Sturmian bounds for H₅⁴⁺ as an uneven chain

Nuclei 1–5, each of charge 1, are fixed on the z axis at 0, 1.8, 4.2, 5.4 and 7.8. An electron in ℝ³, at distances r₁, …, r₅ from them, has H = −½Δ − 1/r₁ − … − 1/r₅ in atomic units. We enclose its ground energy E.

Bounds are rounded outwards (lower ones down, upper ones up), and the ratios Mv/v up for E's lower bound and down for its upper one. Gaps and percentages of −E come from the printed bounds.

The point group is C∞v, and no two sites are equivalent. The table gives the distances Rᵢⱼ, the potential of the other charges Zⱼ, and ⟨H⟩ (rounded up) in each nucleus's own 1s orbital. Distances, overlaps and matrices are shown rounded, but used unrounded.
site | to 1 | to 2 | to 3 | to 4 | to 5 | Σ Zⱼ/Rᵢⱼ | 1s energy
1 | 0 | 1.8 | 4.2 | 5.4 | 7.8 | 1.11 | −1.56
2 | 1.8 | 0 | 2.4 | 3.6 | 6 | 1.42 | −1.86
3 | 4.2 | 2.4 | 0 | 1.2 | 3.6 | 1.77 | −2.08
4 | 5.4 | 3.6 | 1.2 | 0 | 2.4 | 1.71 | −2.03
5 | 7.8 | 6 | 3.6 | 2.4 | 0 | 0.989 | −1.47
Site 3 gives E ≤ −2.08, and merging all 5 units of charge gives E ≥ −12.5.

In the inner product of −½Δ + k²/2, k/rᵢ = Σₙ Pᵢₙ/n, where Pᵢₙ projects on the n² Sturmians of shell n about site i (hydrogen orbitals, all with exponent k). So H ≥ −k²/2 exactly when K = Σ ZᵢPᵢₙ/n is at most k (Birman–Schwinger). Past shell N, replacing 1/n by 1/(N+1) raises K and gives a lower bound on E, while replacing it by 0 gives an upper bound. As Σₙ Pᵢₙ = 1, either leaves a finite matrix.

For N = 1, K ≤ 2.5 + ½Σ ZᵢPᵢ₁, and that sum's nonzero eigenvalues are those of Mᵢⱼ = S(Rᵢⱼ)Zⱼ, with the overlap S(R) = (1+kR)e^(−kR). For a positive v, the top one lies between the least and greatest (Mv)ᵢ/vᵢ (Collatz–Wielandt). At k = 3.1, S(1.2) = 0.114, S(1.8) = 0.025, S(2.4) = 0.0050 and the rest are under 0.0005. Here are M and a v:
M | 1 | 2 | 3 | 4 | 5 | v | Mv/v
1 | 1 | 0.025 | <0.001 | <0.001 | <0.001 | 1 | 1.025
2 | 0.025 | 1 | 0.005 | <0.001 | <0.001 | 1 | 1.030
3 | <0.001 | 0.005 | 1 | 0.114 | <0.001 | 1 | 1.120
4 | <0.001 | <0.001 | 0.114 | 1 | 0.005 | 1 | 1.120
5 | <0.001 | <0.001 | <0.001 | 0.005 | 1 | 1 | 1.006
So K ≤ 2.5 + 1.120/2 ≤ 3.1, and E ≥ −4.805.
For the upper bound, K ≥ Σ ZᵢPᵢ₁. At k = 1.5, S(1.2) = 0.463, S(1.8) = 0.249, S(2.4) = 0.126, S(3.6) = 0.029, S(4.2) = 0.013, S(5.4) = 0.0028, S(6) = 0.0012 and the rest are under 0.0005. Here are M and a v:
M | 1 | 2 | 3 | 4 | 5 | v | Mv/v
1 | 1 | 0.249 | 0.013 | 0.003 | <0.001 | 1 | 1.578
2 | 0.249 | 1 | 0.126 | 0.029 | 0.001 | 2 | 1.511
3 | 0.013 | 0.126 | 1 | 0.463 | 0.029 | 5 | 1.521
4 | 0.003 | 0.029 | 0.463 | 1 | 0.126 | 5 | 1.500
5 | <0.001 | 0.001 | 0.029 | 0.126 | 1 | 1 | 1.775
So K reaches 1.500 ≥ 1.5, and E ≤ −1.125.

More shells, with k tuned, give these bounds in interval arithmetic. Only functions invariant under C∞v are needed, as the ground state is positive.
N | functions | tail 5/(N+1) | lower | upper | gap/(−E) | time
1 | 5 | 5/2 | −4.69 | −1.14 | 157% | 30 ms
2 | 15 | 5/3 | −3.16 | −1.45 | 76% | 30 ms
3 | 30 | 5/4 | −2.65 | −1.70 | 42% | 30 ms
4 | 50 | 1 | −2.44 | −1.90 | 24% | 30 ms
6 | 105 | 5/7 | −2.31 | −2.14 | 7.5% | 40 ms
8 | 180 | 5/9 | −2.280 | −2.222 | 2.6% | 70 ms
12 | 390 | 5/13 | −2.268 | −2.253 | 0.66% | 0.2 s
16 | 680 | 5/17 | −2.2650 | −2.2590 | 0.27% | 0.5 s
20 | 1050 | 5/21 | −2.2641 | −2.2608 | 0.15% | 1.4 s
From N = 12 to 20 the gap falls like N^−3.0. The upper bound passes site 3's −2.08 by N = 6. An uncertified Ritz calculation in 251 Gaussians gives −2.2628.

A cut only misprices the weight beyond it. Here, uncertified, are the N = 20 trial state's weights ⟨Pᵢₙ⟩ in percent, the Gaussians' ⟨1/rᵢ⟩ = −∂E/∂Zᵢ, and the same derivative of the N = 2 lower bound.
site | n=1 | 2 | 3 | 4 | 5 | 6 | 7 | 8 | n>8 | ⟨1/rᵢ⟩ | at N=2
1 | 0.2 | 0.6 | 2.2 | 5.8 | 12.8 | 21.4 | 21.3 | 12.4 | 23.3 | 0.224 | 0.725
2 | 2.9 | 5.9 | 16.8 | 28.3 | 23.1 | 10.0 | 4.8 | 2.5 | 5.7 | 0.381 | 0.732
3 | 58.2 | 30.1 | 8.7 | 1.1 | 1.0 | 0.1 | 0.2 | 0.1 | 0.5 | 1.12 | 1.64
4 | 50.3 | 32.9 | 12.1 | 2.1 | 0.9 | 0.6 | 0.3 | 0.2 | 0.6 | 1.05 | 1.64
5 | 0.6 | 3.2 | 13.2 | 27.2 | 26.4 | 13.5 | 6.0 | 3.0 | 6.9 | 0.331 | 0.731
So ⟨−½Δ⟩ ≈ −2.263 + 0.224 + 0.381 + 1.12 + 1.05 + 0.331 ≈ 0.84. Cutting only some sites from 16 shells to 2 drops the lower bound from −2.265 to −2.566 for {1} (13% of −E), −2.462 for {5} (8.7%), −2.442 for {2} (7.8%), −2.281 for {4} (0.71%) and −2.274 for {3} (0.40%).

Multiplying every length by t, at N = 16, with the nuclear repulsion U ≥ 3.495/t:
t | E | gap/(−E) | E + U at least
0.25 | [−5.2821, −5.2804] | 0.032% | 8.69
0.5 | [−3.5015, −3.4988] | 0.077% | 3.48
0.75 | [−2.7148, −2.7107] | 0.15% | 1.94
1 | [−2.2650, −2.2590] | 0.27% | 1.23
1.25 | [−1.9687, −1.9605] | 0.42% | 0.827
1.5 | [−1.756, −1.744] | 0.69% | 0.574
2 | [−1.467, −1.449] | 1.2% | 0.280
E rises with t (Lieb–Simon), so each row's lower bound holds out to the next, starting from −12.5 at t = 0. That keeps E + U above hydrogen's −0.5 for all t ≤ 2.